Masses 1, 2, 5 and 10 with charges 1, 2, 3 and 2 in a 2D trap, at coupling 0.2

In the 2D continuum (ħ = 1), with no exchange symmetry imposed,
H = p₁²/2 + p₂²/4 + p₃²/10 + p₄²/20 + r₁²/2 + r₂² + 3r₃²/2 + r₄² + 0.4/r₁₂ + 0.6/r₁₃ + 0.4/r₁₄ + 1.2/r₂₃ + 0.8/r₂₄ + 1.2/r₃₄.
Bound the lowest energy E.

Final and intermediate bounds are rounded outwards (lower ones down, upper ones up), with their coefficients rounded in the safe direction. Gaps come from the printed bounds.

1. No repulsion. Dropping the positive repulsion leaves independent oscillators, so E ≥ (1 + 1 + √15/5 + √5/5) ≥ 3.221.

2. Tangents. By convexity in r², g/r ≥ 3g/(2d) − gr²/(2d³):
d = 1.5: 0.4/r₁₂ ≥ 0.4 − 0.119r₁₂²/2
d = 1.4: 0.6/r₁₃ ≥ 0.6428 − 0.219r₁₃²/2
d = 1.4: 0.4/r₁₄ ≥ 0.4285 − 0.146r₁₄²/2
d = 1.3: 1.2/r₂₃ ≥ 1.3846 − 0.547r₂₃²/2
d = 1.3: 0.8/r₂₄ ≥ 0.9230 − 0.365r₂₄²/2
d = 1.2: 1.2/r₃₄ ≥ 1.5 − 0.695r₃₄²/2
The potential is then at least 5.2789 + Σ Kᵢⱼrᵢ·rⱼ/2, with K = [0.516, 0.119, 0.219, 0.146; 0.119, 0.969, 0.547, 0.365; 0.219, 0.547, 1.539, 0.695; 0.146, 0.365, 0.695, 0.794].

3. A sum of squares. For symmetric B and the mass matrix M, Σ ‖(∇ⱼ + (Br)ⱼ)ψ‖²/(2mⱼ) ≥ 0 says that the kinetic energy plus r·BM⁻¹Br/2 is at least Σ Bᵢᵢ/mᵢ. B = [0.7, 0.07, 0.16, 0.12; 0.07, 1.34, 0.43, 0.31; 0.16, 0.43, 2.59, 0.8; 0.12, 0.31, 0.8, 2.43] leaves
K − BM⁻¹B = [0.01699, 0.00562, −0.00053, −0.00361; 0.00562, 0.01971, 0.00016, 0.00477; −0.00053, 0.00016, 0.01533, 0.00035; −0.00361, 0.00477, 0.00035, 0.01306],
which is diagonally dominant, hence nonnegative. Dropping it, E ≥ 5.2789 + (0.7 + 1.34/2 + 2.59/5 + 2.43/10) ≥ 7.409.

4. A Gaussian trial state. In exp(−r·Cr/20), ⟨pᵢ²⟩ = Cᵢᵢ/10, and each Cartesian component has the covariance 5C⁻¹. A component of rᵢⱼ has the variance σ² = 5(C⁻¹ᵢᵢ + C⁻¹ⱼⱼ − 2C⁻¹ᵢⱼ), and ⟨1/rᵢⱼ⟩ = √(π/2)/σ. Take C = [6, 1, 2, 1; 1, 11, 6, 4; 2, 6, 22, 10; 1, 4, 10, 18], whose leading minors are 6, 65, 1194, 15858, with C⁻¹ = [2736, −132, −210, −6; −132, 1722, −384, −162; −210, −384, 1071, −498; −6, −162, −498, 1194]/15858.
Kinetic energy: 0.05(6 + 11/2 + 22/5 + 18/10) = 0.885
Trap: 5(2736 + 2·1722 + 3·1071 + 2·1194)/15858 ≤ 3.7146
Repulsion: √(1585.8π)·(0.4/√4722 + 0.6/√4227 + 0.4/√3942 + 1.2/√3561 + 0.8/√3240 + 1.2/√3261) ≤ 5.4066
So E ≤ 0.885 + 3.7146 + 5.4066 ≤ 10.007.

Result: 7.409 ≤ E ≤ 10.007. The gap is 38.3% of the trial energy's rise above step 1, 6.786.

Second case. With no exchange symmetry imposed,
H = p₁²/2 + p₂²/4 + p₃²/10 + p₄²/20 + r₁²/2 + r₂² + 3r₃²/2 + r₄² + 1/r₁₂ + 1.5/r₁₃ + 1/r₁₄ + 3/r₂₃ + 2/r₂₄ + 3/r₃₄.

1. No repulsion. Dropping the positive repulsion leaves independent oscillators, so E ≥ (1 + 1 + √15/5 + √5/5) ≥ 3.22.

2. Tangents. By convexity in r², g/r ≥ 3g/(2d) − gr²/(2d³):
d = 1.812: 1/r₁₂ ≥ 0.827 − 0.169r₁₂²/2
d = 1.72: 1.5/r₁₃ ≥ 1.308 − 0.295r₁₃²/2
d = 1.73: 1/r₁₄ ≥ 0.867 − 0.194r₁₄²/2
d = 1.625: 3/r₂₃ ≥ 2.769 − 0.700r₂₃²/2
d = 1.62: 2/r₂₄ ≥ 1.851 − 0.471r₂₄²/2
d = 1.6: 3/r₃₄ ≥ 2.812 − 0.733r₃₄²/2
The potential is then at least 10.434 + Σ Kᵢⱼrᵢ·rⱼ/2, with K = [0.342, 0.169, 0.295, 0.194; 0.169, 0.66, 0.7, 0.471; 0.295, 0.7, 1.272, 0.733; 0.194, 0.471, 0.733, 0.602].

3. A sum of squares. B = [0.56, 0.12, 0.24, 0.17; 0.12, 1.02, 0.67, 0.49; 0.24, 0.67, 2.12, 0.89; 0.17, 0.49, 0.89, 1.7] leaves
K − BM⁻¹B = [0.00679, 0.00011, 0.00351, −0.00222; 0.00011, 0.01161, 0.00181, −0.00186; 0.00351, 0.00181, 0.01186, −0.00061; −0.00222, −0.00186, −0.00061, 0.00563],
which is diagonally dominant, hence nonnegative. Dropping it, E ≥ 10.434 + (0.56 + 1.02/2 + 2.12/5 + 1.7/10) ≥ 12.09.

4. A Gaussian trial state. Take C = [6, 1, 2, 1; 1, 9, 8, 5; 2, 8, 19, 10; 1, 5, 10, 17], whose leading minors are 6, 53, 619, 7196, with C⁻¹ = [1244, −36, −120, 8; −36, 1291, −494, −87; −120, −494, 752, −290; 8, −87, −290, 619]/7196.
Kinetic energy: 0.05(6 + 9/2 + 19/5 + 17/10) = 0.8
Trap: 5(1244 + 2·1291 + 3·752 + 2·619)/7196 ≤ 5.087
Repulsion: √(719.6π)·(1/√2607 + 1.5/√2236 + 1/√1847 + 3/√3031 + 2/√2084 + 3/√1951) ≤ 11.450
So E ≤ 0.8 + 5.087 + 11.450 ≤ 17.34.

Result: 12.09 ≤ E ≤ 17.34. The gap is 37.2% of the trial energy's rise above step 1, 14.12.